A conformal image of the disc, of degree 4

The region is the image of |z| < 1 under f = z + z²/3 + z³/9 + z⁴/12. Bound the lowest eigenvalue λ of the continuum −∇² with a hard wall.

Bounds are rounded outwards (lower ones down, upper ones up). Gaps and percentages come from the printed bounds.

Here f′ = 1 + 2z/3 + z²/3 + z³/3. As (1 − z)f′ = 1 − z/3 − z²/3 − z⁴/3 has a positive real part, f is close-to-convex and so one-to-one (Kaplan). Pulled back to the disc, with z = r exp(iθ), the problem is −∇²ψ = λ|f′|²ψ. The area is π(1 + 2/9 + 1/27 + 1/36) ≤ 1.28704π, so with j = 2.4048255…, Faber–Krahn gives λ ≥ j²/1.28704 ≥ 4.493. The trial state 1 − r² gives λ ≤ 1/(1/6 + 1/54 + 1/540 + 1/1080) ≤ 5.321. The torsion function solves −∇²w₁ = |f′|² term by term:

source | term of w₁ | ∫source×w₁/π
1 | (1 − r²)/4 | 53/360
4r²/9 | (1 − r⁴)/36 | 0.022274
r⁴/9 | (1 − r⁶)/324 | 0.002820
r⁶/9 | (1 − r⁸)/576 | 0.001707
4r/3 × cos θ | (r − r³)/6 × cos θ | 73/3240
4r³/9 × cos θ | (r − r⁵)/54 × cos θ | 37/9720
2r⁵/9 × cos θ | (r − r⁷)/216 × cos θ | 0.001153
2r²/3 × cos 2θ | (r² − r⁴)/18 × cos 2θ | 7/3240
4r⁴/9 × cos 2θ | (r² − r⁶)/72 × cos 2θ | 0.000874
2r³/3 × cos 3θ | (r³ − r⁵)/24 × cos 3θ | 1/1440

The last column adds up to m₁ ≤ 0.20525. The disc with the same torsional rigidity πm₁ has a lower level (Kohler-Jobin), so λ ≥ j²/√(8m₁) ≥ 4.5131. Iterate −∇²wₙ₊₁ = |f′|²wₙ exactly, with mₙ = ∫|f′|²wₙ/π and m₀ = area/π. Then wₙ has the energy m₂ₙ₋₁/m₂ₙ, an upper bound, and the variance m₂ₙ₋₂/m₂ₙ − (m₂ₙ₋₁/m₂ₙ)². From below, Payne–Rayner's (∫ψ)² ≥ (4π/λ)∫ψ² gives λ²ⁿ⁺¹ ≥ 4/m₂ₙ, and Temple can use λ₂ ≥ 8.98, twice Faber–Krahn's bound (Krahn–Szegő).

n | m₂ₙ₋₁ | m₂ₙ | variance | Payne–Rayner | Temple | upper | Temple's gap/upper | time so far
1 | 0.205242448 | 0.0437371853 | 7.406 | 4.5054 | 2.965 | 4.693 | 37% | 2 ms
2 | 0.00961558165 | 0.00212464012 | 0.103 | 4.5180 | 4.502 | 4.526 | 0.53% | 7 ms
3 | 0.000469880721 | 0.000103935298 | 0.00344 | 4.5190 | 4.52012 | 4.52090 | 0.017% | 30 ms

The best mixtures of the first two, three and four iterates put λ in [4.510, 4.522], [4.520692, 4.520720] and [4.520718, 4.520719]. Against the last upper bound, Faber–Krahn is 0.61% too low, and Kohler-Jobin 0.17%.